An electron in a hard sphere with a rhombic field and an axial octupole

In atomic units and without spin, H = ½p² + 9(x² − y²) + 3(2z³ − 3x²z − 3y²z) in the continuum ball r < 1, with ψ = 0 at its wall. Enclose E, the lowest level with L_z ≡ 1 mod 2 and even parity in y. Levels are counted within that sector.

Bounds are rounded outwards (lower ones and floors down, upper ones up). Gaps come from the printed numbers.

Split off U = 9(x² − y²) + 3(2z³ − 3x²z − 3y²z), which is at least −9 − 6 = −15 in the ball. The rest separates, and local energies bound its first levels:
level | orbital (m) | at least | with U = −15
1 | 2p (1) | 10.09 | −4.91
2 | 3d (1) | 16.60 | 1.60
3 | 4f (1) | 24.41 | 9.41
4 | 4f (3) | 24.41 | 9.41
5 | 3p (1) | 29.83 | 14.83
6 | 5g (1) | 33.47 | 18.47
7 | 5g (3) | 33.47 | 18.47
8 | 4d (1) | 41.35 | 26.35

Try f = r(1 − r)Y(1, 1), where Y(ℓ, m) are normalized spherical harmonics with Condon–Shortley signs, taken real and going as cos mφ.
  (x² − y²)Y(1, 1) = r²[(2/5)Y(1, 1) + (√210/35)Y(3, 3) − (√14/35)Y(3, 1)], and ⟨r²⟩ = 5/12.
  (2z³ − 3x²z − 3y²z)Y(1, 1) = r³[−(6√5/35)Y(2, 1) + (2√30/21)Y(4, 1)], and ⟨r³⟩ = 7/24.
With ⟨½p²⟩ = 21/2, E ≤ 10.5 + 1.5 ≤ 12.00, and the variance is 38.35. Temple's bound E ≥ ⟨H⟩ − variance/(ρ − ⟨H⟩) needs a floor ρ under level 2 but above ⟨H⟩, and 1.60 is too low.

To raise it, replace U by sU − 15(1 − s), so that every level rises with s. A floor ρ for one level then stays valid at larger s. There, each negative root of (H − ρ)v = μ(H − ρ)²v in a basis gives a floor ρ + 1/μ for one of the levels below (Lehmann). With 308 polynomials, and each s chosen beforehand from their Ritz values:
s | floor used | new floors, from level 1 | seconds, given the matrices
0.45 | 26.35 for level 8 | 2.40, 8.83, 15.94, 16.82, 22.17, 24.96, 26.00 | 0.03
0.5 | 26.00 for level 7 | 3.21, 9.64, 16.66, 17.63, 22.98, 25.68 | 0.03
0.6 | 25.68 for level 6 | 4.82, 11.23, 18.10, 19.27, 24.62 | 0.04
0.9 | 24.62 for level 5 | 9.62, 16.01, 22.39, 24.14 | 0.04
1 | 24.14 for level 4 | 11.21, 17.60, 23.81 | 0.03
With ρ = 17.60 as the floor for level 2, the single function f gives about 12.000 − 38.35/5.6, so E ≥ 5.1. Two orthogonal functions, each normalized, do better:
function | row of H | row of H² | coefficient
r(1 − r)Y(1, 1) | 12.000, 3.408 | 182.35, 263.74 | 5
r(1 − r)(r − 5/8)Y(1, 1) | 3.408, 34.124 | 263.74, 1718.65 | −1
That mixture has ⟨H⟩ ≈ 300.044/26 ≈ 11.540, ⟨H²⟩ ≈ 3640/26 ≈ 140.00 and variance 6.83, so 10.4 ≤ E ≤ 11.6.

Lehmann's lower bound is Temple's for the best mixture. Here it and Ritz's upper bound use polynomials in r, x, y and z that vanish at the wall, and Δ ≈ 6.39 is the distance to level 2.
degree | functions | Lehmann from 17.60 | Ritz | gap/Δ | seconds, given the matrices
2 | 1 | 5.1 | 12.1 | 1.1 | 0.004
3 | 3 | 10.48 | 11.48 | 0.16 | 0.004
4 | 7 | 10.92 | 11.27 | 0.055 | 0.004
5 | 13 | 11.188 | 11.222 | 0.0053 | 0.004
6 | 22 | 11.2084 | 11.2181 | 0.0015 | 0.003
8 | 50 | 11.21726 | 11.21738 | 1.9e-5 | 0.005
10 | 95 | 11.21736935 | 11.21737002 | 1.0e-7 | 0.009
The first floor, 1.60, is below E itself.

The best function has ⟨x² − y²⟩ ≈ 0.104 (f has 0.167) and ⟨2z³ − 3x²z − 3y²z⟩ ≈ −0.0160 (f has 0), and its largest weights are 0.9839 on Y(1, 1), 0.0130 on Y(3, 3), 0.0022 on Y(2, 1), 4.3e-4 on Y(3, 1) and 3.6e-4 on Y(4, 1) (uncertified).

Scaling the applied fields:
factor | steps in s | level 2's floor before | after | lower | upper
0.1 | 1 | 15.10 | 16.72 | 10.2279 | 10.2280
0.3 | 1 | 12.10 | 16.93 | 10.4797 | 10.4798
0.7 | 2 | 6.10 | 17.33 | 10.9288 | 10.9289
1 | 5 | 1.60 | 17.60 | 11.2173 | 11.2174
1.3 | 7 | −2.90 | 17.85 | 11.4629 | 11.4630